Zero-range trimers of one atom each of ¹⁷⁴Yb, ¹³³Cs and ²³Na

One atom each of ¹⁷⁴Yb, ¹³³Cs and ²³Na are at rest in the continuum, with orbital angular momentum L = 0. Units are such that ħ²/2m = 23/174, 23/133 and 1. The ¹⁷⁴Yb–¹³³Cs, ¹⁷⁴Yb–²³Na and ¹³³Cs–²³Na pairs have zero-range s-wave forces, which act only while the third particle's wave number q is below Λ = 1. The scattering length is a₁ = −30, −200, −3000, ∞, 1000, 200 or 40 for the first, with a₂ = −300 and a₃ = 30. Enclose the trimers' energies E = −B.

Bounds and ranges are rounded outwards (lower ends down, upper ends up), with λ and each entry of Schur's maximum rounded up. Percentage excesses come from the printed bounds.

Counting levels. Below the dimer threshold, the number of levels under −B equals the number of eigenvalues above 1 of the Skorniakov–Ter-Martirosian kernel K(q, q′) on 0 < q < Λ (Birman–Schwinger). With k = ħ²/2m, a pair ij and its spectator l have kinetic energy κp² + νq², where κ = kᵢ + kⱼ and ν = kₗ + kᵢkⱼ/κ, and d(q) is the pair's inverse scattering amplitude. Passing a particle k from a pair κ to a pair κ′ contributes w/(π sin φ) times the Legendre function Q₀(z) = artanh(1/z), where sin φ = k/√(κκ′) and w counts the exchanges:
¹⁷⁴Yb–¹³³Cs has κ ≈ 0.3051 and ν ≈ 1.075, so d₁(q) = √(3.523q² + 3.277B) − 1/a₁;
¹⁷⁴Yb–²³Na has κ = 197/174 and ν ≈ 0.2897, so d₂(q) = √(0.2559q² + (174/197)B) − 1/a₂;
¹³³Cs–²³Na has κ = 156/133 and ν ≈ 0.2796, so d₃(q) = √(0.2384q² + (133/156)B) − 1/a₃;
w = 1 and sin φ ≈ 0.2249 give K₁₂ ≈ 1.415 Q₀[((197/174)q² + 0.3051q′² + B)/((23/87)qq′)]/√(d₁(q) d₂(q′));
w = 1 and sin φ ≈ 0.2891 give K₁₃ ≈ 1.101 Q₀[((156/133)q² + 0.3051q′² + B)/((46/133)qq′)]/√(d₁(q) d₃(q′));
w = 1 and sin φ ≈ 0.8678 give K₂₃ ≈ 0.3668 Q₀[((156/133)q² + (197/174)q′² + B)/(2qq′)]/√(d₂(q) d₃(q′)).
K is symmetric, and its other blocks vanish. These decimals are rounded, and everything is calculated from the unrounded κ, ν and sin φ.

Scale invariance. At B = 1/a = 0 and without the cut-off, each block multiplies q^(is − 1/2) by 2w sinh(φs)/[s sin 2φ cosh(πs/2)], with q measured in units of √κ. At s = 0 these form the matrix [0, 1.0351, 1.0597; 1.0351, 0, 2.4364; 1.0597, 2.4364, 0], whose top eigenvalue is at most λ = 3.137. It falls to 1 at s₀ ∈ [1.28731, 1.28732], so when every a is infinite there is an Efimov tower, with energy ratios tending to exp(2π/s₀) ≈ 131.7. Since Q₀ is positive and falls as B grows, Schur's test rules out levels below −B if d(q) ≥ λq√(ν/κ) for all q < Λ. Take a₁ = ∞, where the threshold is at B ≈ 0.001303. The worst q is Λ, so B ≤ max of κ(λΛ√(ν/κ) + 1/a)² − νΛ², that is of 9.51, 2.55 and 2.60.

Sharper tests. A trace of K² or K⁴ below 1 also excludes levels. For two-sided bounds, K is interpolated at n Gauss points on each of about 8 panels (more at shallower depths). Analyticity bounds the error in the Hilbert–Schmidt norm by a δ ∝ 3⁻ⁿ, and no eigenvalue moves by more. For the lowest level:
test | B ≥ | B ≤ | its excess over the best lower bound | time
Schur's test | – | 9.51 | 17732% | <0.01 s
tr K² < 1 | – | 0.102 | 91% | 0.2 s
tr K⁴ < 1 | – | 0.0668 | 25% | 0.2 s
n = 7, δ ≈ 0.078 | 0.031 | 0.071 | 33% | 0.3 s
n = 10, δ ≈ 0.0029 | 0.0527 | 0.0539 | 1.1% | 0.3 s
n = 14, δ ≈ 3.5×10⁻⁵ | 0.053324 | 0.053338 | 0.013% | 0.4 s
n = 19, δ ≈ 1.5×10⁻⁷ | 0.05333113 | 0.05333127 | 0.00026% | 0.5 s
At that level K's largest eigenvalues in size are about 1.000, −0.799, −0.207, 0.174 and −0.154; all but the 1 are slack in the traces. The leading eigenvector is 17% ¹⁷⁴Yb–¹³³Cs, 41% ¹⁷⁴Yb–²³Na and 42% ¹³³Cs–²³Na. As the depth below threshold shrinks, the three highest eigenvalues rise (uncertified; the trace runs over all, unrounded):
depth | first | second | third | tr K²
5 | 0.0230 | 9.4×10⁻⁵ | 7.1×10⁻⁷ | 0.0008932
0.5 | 0.2777 | 0.0150 | 0.00131 | 0.1297
0.05 | 1.014 | 0.1787 | 0.0425 | 1.790
0.005 | 1.748 | 0.5445 | 0.1859 | 5.761
0.0005 | 2.226 | 0.9003 | 0.3586 | 10.20
5×10⁻⁶ | 2.544 | 1.149 | 0.4832 | 14.19
5×10⁻⁸ | 2.583 | 1.178 | 0.4971 | 14.74

The spectrum, with n = 19 (14 for the last column) and up to five levels. Depths are measured from the threshold.
a₁ | threshold B | depths of the levels | any other is shallower than
−30 | 0.001303 | [0.05103, 0.05104]; [0.0001562, 0.0001563] | 1×10⁻⁷
−200 | 0.001303 | [0.05187, 0.05188]; [0.0001791, 0.0001792] | 1×10⁻⁷
−3000 | 0.001303 | [0.05201, 0.05202]; [0.0001839, 0.0001840] | 1×10⁻⁷
∞ | 0.001303 | [0.05202, 0.05203]; [0.0001843, 0.0001844] | 1×10⁻⁷
1000 | 0.001303 | [0.05205, 0.05206]; [0.0001854, 0.0001855] | 1×10⁻⁷
200 | 0.001303 | [0.05218, 0.05219]; [0.0001900, 0.0001901] | 1×10⁻⁷
40 | 0.001303 | [0.05282, 0.05283]; [0.0002194, 0.0002195] | 1×10⁻⁷